Weighted clusters for the spin-1/2 XY model on a planar tiling (3³; 3⁶; 3⁸), J = (1, 0.3, 0.5), Δ = 0

Spins 1/2 sit on an infinite planar tiling with the polygons (3³; 3⁶; 3⁸) around its vertices. Its 2D cell has six sites (A1 to A3, B, C1, C2), and A2(1,−1) is A2 shifted by (1,−1) cells. Each cell's 18 bonds form three symmetry classes:
class 1, J₁ = 1: A1–A2, A1–A2(1,−1), A1–A3, A1–A3(0,−1), A2–A3, A2–A3(−1,0) (making a connected net)
class 2, J₂ = 0.3: A1–C1(0,−1), A1–C2, A2–C1(−1,0), A2–C2, A3–C1, A3–C2 (making a connected net)
class 3, J₃ = 0.5: A1–B, A1–B(1,0), A2–B, A2–B(0,1), A3–B(1,0), A3–B(0,1) (making a connected net)
H = Σ J (SˣᵢSˣⱼ + SʸᵢSʸⱼ + Δ SᶻᵢSᶻⱼ) counts each bond once, with Δ = 0 and ħ = 1. Bound the ground-state energy per site, e.

Bounds are rounded outwards (lower ones down, upper ones up), and a tiny safety margin can shift even round values. Unless stated otherwise, gaps and percentages come from the printed numbers.

Let t₁, t₂, t₃ be the means of ⟨SˣSˣ + SʸSʸ⟩ over each class and z₁, z₂, z₃ those of ⟨SᶻSᶻ⟩ over each class. Then e = t₁ + 0.3 t₂ + 0.5 t₃. One bond splits by its total Sᶻ, with levels −0.5, 0.5, 0 in class 1; −0.15, 0.15, 0 in class 2; −0.25, 0.25, 0 in class 3. Term by term, e ≥ −0.5 − 0.15 − 0.25 = −0.9000.

Any state bounds e from above. These repeat a unit along the given cell vectors, perhaps with commuting or disjoint gates on top, so that interval arithmetic can evaluate them on the infinite lattice.
optimized unit | repeated by | e ≤
18 unentangled spins | (1,1) (1,−2) | −0.1908
18 spins with 54 commuting gates exp(−iθSᶻSᶻ), one a bond, in local axes | (1,1) (1,−2) | −0.2056
one 16-site and two 1-site clusters | (1,1) (1,−2) | −0.2035
one 16-site and two 1-site clusters joined by two 4-site gates | (1,1) (1,−2) | −0.2089

For Anderson's cluster bound, spread one cell's total couplings, 6 for t₁, 1.8 for t₂, 3 for t₃, 0 for z₁, 0 for z₂ and 0 for z₃, over the matching terms in a cluster, to make an operator W. Averaged over its symmetry copies, ⟨W⟩ = 6e in the ground state, so e ≥ λ/6 for its lowest eigenvalue λ. The weights can be tuned, and other terms added with weights that cancel over equivalent places, since neither changes that average. These are six of 50 clusters tried with tuned weights, each the best trade-off of bound and simplicity in its size range, except V, picked as a weaker contrast:
I, C1 with its three neighbours and two further sites: C1, A1(0,1), A3, A2(1,0), B(0,1), B(1,1)
II, C1 with its three neighbours and four further sites: C1, A1(0,1), A3, A2(1,0), B(0,1), B(1,1), A2(0,1), A3(0,1)
III, C1 with its three neighbours and six further sites: C1, A1(0,1), A3, A2(1,0), B(1,0), C2(0,1), A2(0,1), A3(0,1), B(0,1), B(1,1)
IV, C1 with its three neighbours and eight further sites: C1, A1(0,1), A3, A2(1,0), B(1,0), C2(0,1), A2(0,1), A3(0,1), B(0,1), B(1,1), A2, A3(1,0)
V, a class-2 bond with its seven neighbours and three further sites: A1, C1(0,−1), C2, A3(0,−1), A2(1,−1), B(1,−1), A2, A3, B, B(1,0), A2(1,0), A3(−1,0)
VI, C1 with its three neighbours and ten further sites: C1, A1(0,1), A3, A2(1,0), B(1,0), C2(0,1), A2(0,1), A3(0,1), B(0,1), B(1,1), A1, A1(1,0), A2, A3(1,0)

The table has certified lower bounds on e, with the number of free weights in brackets. The gap is from a row's best bound to the best trial state's energy, relative to that energy's magnitude, 0.2089.
cluster | sites | bonds by class | equal weights | tuned weights | added pair terms | added four-site terms | gap | seconds
I | 6 | 3+3+4 | −0.2903 | −0.2660 (6) | none free | −0.2639 (25) | 26% | 0.3
II | 8 | 6+3+6 | −0.2835 | −0.2437 (12) | −0.2429 (14) | −0.2383 (113) | 14% | 1
III | 10 | 6+6+8 | −0.2630 | −0.2377 (18) | −0.2353 (30) | not run | 13% | 2
IV | 12 | 8+6+10 | −0.2917 | −0.2344 (22) | −0.2327 (44) | not run | 11% | 8
V | 12 | 8+6+10 | −0.2801 | −0.2355 (22) | −0.2330 (42) | not run | 12% | 9
VI | 14 | 12+6+12 | −0.2646 | −0.2307 (28) | −0.2294 (68) | not run | 9.8% | 40
On VI, tuned weights close 61% of the gap from −0.2646 and added pair terms 2.3%.

Number the sites of II from 1 to 8. Each row's terms share its weight evenly.
for | terms | equal weight | mean in a ground state of that W | tuned weight
t₁ | 2–3, 2–4 | 2 | −0.003 | 3.305
t₁ | 2–7, 2–8 | 2 | −0.040 | 1.473
t₁ | 3–4 | 1 | −0.394 | 0.88
t₁ | 7–8 | 1 | −0.352 | 0.342
t₂ | 1–2 | 0.6 | −0.484 | 0.77
t₂ | 1–3, 1–4 | 1.2 | 0.004 | 1.03
t₃ | 2–5, 2–6 | 1 | −0.006 | 1.69
t₃ | 3–5, 4–6 | 1 | −0.278 | 0.866
t₃ | 5–7, 6–8 | 1 | −0.298 | 0.444
z₁ | 2–3, 2–4 | 0 | −0.001 | −0.673
z₁ | 2–7, 2–8 | 0 | −0.012 | 0.788
z₁ | 3–4 | 0 | −0.152 | −0.2
z₁ | 7–8 | 0 | −0.131 | 0.085
z₂ | 1–2 | 0 | −0.236 | 0.101
z₂ | 1–3, 1–4 | 0 | −0.003 | −0.101
z₃ | 2–5, 2–6 | 0 | 0.006 | 0.066
z₃ | 3–5, 4–6 | 0 | −0.070 | −0.109
z₃ | 5–7, 6–8 | 0 | −0.080 | 0.043
Equal weights let t₁ be −0.394 on 3–4 but −0.003 on the equivalent 2–3. Tuning gives these two terms the weights 0.88 and 1.7, and both means become −0.145 in a mixture of the tuned W's lowest states. For total Sᶻ = 0, 1, 2, 3, 4, W's lowest levels are −1.4622, −1.4621, −1.4026, −1.2361, 0.0000. With these rounded weights, interval Cholesky factorization proves W ≥ −1.4623, so e ≥ −0.2438. The table's −0.2437 comes from a separate certificate, with the weights tuned to seven decimals.

That optimum still tells apart operators that the lattice makes equivalent. Added terms equalize the sets (a) and (b) in turn.
set | added terms | mean just before its turn | weight
(a) | SˣSˣ + SʸSʸ on 3–6, 4–5 | 0.191 | −0.177
(a) | SˣSˣ + SʸSʸ on 5–8, 6–7 | 0.235 | 0.177
(b) | Sᶻ₃Sᶻ₆, Sᶻ₄Sᶻ₅ | −0.018 | −0.171
(b) | Sᶻ₆Sᶻ₇, Sᶻ₅Sᶻ₈ | 0.014 | 0.171
The 18 earlier weights are now 3.155, 1.619, 0.836, 0.39, 0.785, 1.015, 1.684, 0.833, 0.483, −0.443, 0.584, −0.137, −0.004, 0.057, −0.057, 0.166, −0.136, −0.03. With this rounding, W ≥ −1.4574, so e ≥ −0.2429, a gain of 0.0009. With unrounded weights, the two steps bring 40% and 60% of the gain.

The best lower bound is the table's entry for VI with added pair terms, whose certificate isn't printed. So −0.2294 ≤ e ≤ −0.2089, which is 0.0181 to 0.0386 below the unentangled state's −0.1908.
uncertified mean | optimum of cluster VI | best trial state | difference × coefficient in e
t₁ | −0.1411 | −0.1332 | 0.0079
t₂ | −0.0773 | −0.0456 | 0.0095
t₃ | −0.1303 | −0.1240 | 0.0032
z₁ | −0.0494 | −0.0358 | 0.0000
z₂ | −0.0175 | −0.0062 | 0.0000
z₃ | −0.0388 | −0.0195 | 0.0000
The last column adds up to 0.0206, which differs from cluster VI's gap of 0.0205 owing to rounding.

Retuning cluster IV, without added terms, at other values of Δ gives these bounds, beside some of its uncertified means:
Δ | e ≥ | z₁ | z₂ | z₃
−0.6 | −0.2701 | 0.25 | 0.25 | 0.25
−0.4 | −0.2072 | −0.04 | −0.01 | −0.03
−0.2 | −0.2199 | −0.05 | −0.01 | −0.03
0.2 | −0.2508 | −0.06 | −0.02 | −0.04
0.4 | −0.2690 | −0.06 | −0.02 | −0.05
0.8 | −0.3092 | −0.07 | −0.03 | −0.06
Used as a trial state at another Δ, the original ground state has energy e + (z₁ + 0.3 z₂ + 0.5 z₃)(Δ), which can't be below that row's bound. Since e ≤ −0.2089, Δ = 0.8 gives z₁ + 0.3 z₂ + 0.5 z₃ ≥ (−0.3092 + 0.2089)/0.8 ≥ −0.126 and Δ = −0.4 gives z₁ + 0.3 z₂ + 0.5 z₃ ≤ (−0.2072 + 0.2089)/(−0.4) ≤ −0.004.